Torsional levels of propargyl alcohol

Let φ be the C–C–O–H dihedral angle of propargyl alcohol (SMILES C#CCO). In cm⁻¹, on 2π-periodic functions,

H = −(d/dφ)F(d/dφ) + V, F = 21.8 + 0.7 cos φ,
V = 412 − 359 cos φ + 25 cos 2φ + 190 cos 3φ + 12 cos 4φ.

V was fitted to MP2/def2-TZVPP energies along a relaxed scan (rms error 0.8 cm⁻¹), and F to the inverse reduced moment of inertia; the rounded numbers define H. Let E₀ < E₁ < … be the levels whose states are even in φ. Bound the ground level E₀ and the spacings above it, and find what they prove about the shape of propargyl alcohol. All claims are about this model, not about experiment.

Bounds, including derived ones, the tabulated min U and any figure marked "at least", are rounded outwards (lower ones down, upper ones up). Percentages come from the printed numbers.

Between 0° and 180°, V peaks at 0° (280.0) and 131° (791.9). The well at 51° has V = 0.60 and V″ = 1954.6, so its harmonic quantum is √(2·22.238·1954.6) = 294.84 and its harmonic ground level 148.02. The well at 180° has V = 618.00 and V″ = 1059.0, so its harmonic quantum is √(2·21.100·1059.0) = 211.40 and its harmonic ground level 723.70.

For any S(φ), Barta's inequality with exp S gives E₀ ≥ min U, where U = V − (FS′)′ − FS′². A cosine series S makes U a polynomial in cos φ, whose minimum is checked by Sturm's theorem.

S = 3.9 cos φ − 1.34 cos 2φ gives U ≈ 171.6 − 52.2 cos φ + 76.7 cos 2φ − 36.7 cos 3φ + 86.6 cos 4φ + 1.3 cos 5φ, with the minima 72.6 at 47° and 73.4 at 125°.

S = 1.275 cos φ + 0.065 cos 2φ − 0.57 cos 3φ gives a U with the minima 108.6 at 38°, 108.6 at 71° and 678 at 153°.

S = 3.713 cos φ − 1.419 cos 2φ + 0.008 cos 3φ − 0.137 cos 4φ gives a U with the minima 113.4 at 35°, 113.6 at 67° and 113.9 at 143°.

cosines in S | best min U found | distance to the upper bound 124.765828, relative to the zero-point energy 124 | time
1 | 3.9 | 97% | 70 ms
2 | 72.6 | 42% | 100 ms
3 | 108.5 | 13% | 100 ms
4 | 113.4 | 9.2% | 200 ms
6 | 120.9 | 3.1% | 300 ms
8 | 123.3 | 1.2% | 400 ms
12 | 124.54 | 0.18% | 900 ms

Excited levels need another argument. Keep cos mφ for m ≤ M. Within the omitted waves H ≥ 21.1m², and only the first 4 of them couple back, so a finite matrix bounds every level from below. That floor passes E₃ only from m ≈ √(704.2/21.1) = 5.8. The upper ends are Ritz values, and the results after this table use M = 16. Rows that would repeat the one above are left out.

M | E₀ | E₃ | time
6 | [124.54, 125.26] | [704.05, 704.44] | 8 ms
8 | [124.7651, 124.7698] | [704.191, 704.226] | 9 ms
10 | [124.76579, 124.76597] | [704.2019, 704.2032] | 9 ms
12 | [124.765827, 124.765831] | [704.202192, 704.202195] | 10 ms
14 | [124.765827, 124.765828] | [704.202192, 704.202193] | 10 ms

In this table Barta's bound with 4 cosines is passed at M = 6. The lowest harmonic level, 148.02, is too high by at least 23.

With E₁ in [323.3528, 323.3529], the spacing E₁ − E₀ is 198.58 to 198.59. The same truncation works in the other sector, where the bounds are subtracted before rounding. Among sin mφ, the lowest level is 14.635 to 14.636 above E₀. E₀ is about 155.2 below the lowest peak, at 0°.

Which levels belong to the well at 180°? A Ritz vector's residual, over the certified distance to the neighbouring levels, bounds the error in any probability (Davis–Kahan), here by 5×10⁻⁵. The weights from 131° to 180°, with its symmetric images, are:

level | energy | weight
E₀ | [124.765827, 124.765828] | ≤ 0.001
E₁ | [323.3528, 323.3529] | ≤ 0.001
E₂ | [559.2759, 559.2760] | [0.004, 0.005]
E₃ | [704.202192, 704.202193] | [0.927, 0.929]

So E₃ is the first of these levels to lie mostly in that range, and it is below the well's rim, 791.9. That conformer of propargyl alcohol is 579.43 to 579.44 cm⁻¹ above the ground level. Against the well at 51°, the minima alone would say 617.40, and the harmonic levels 575.68.

Gaps and ratios use the printed bounds unless stated. Intermediate decimals and uncertified values are each rounded from full precision.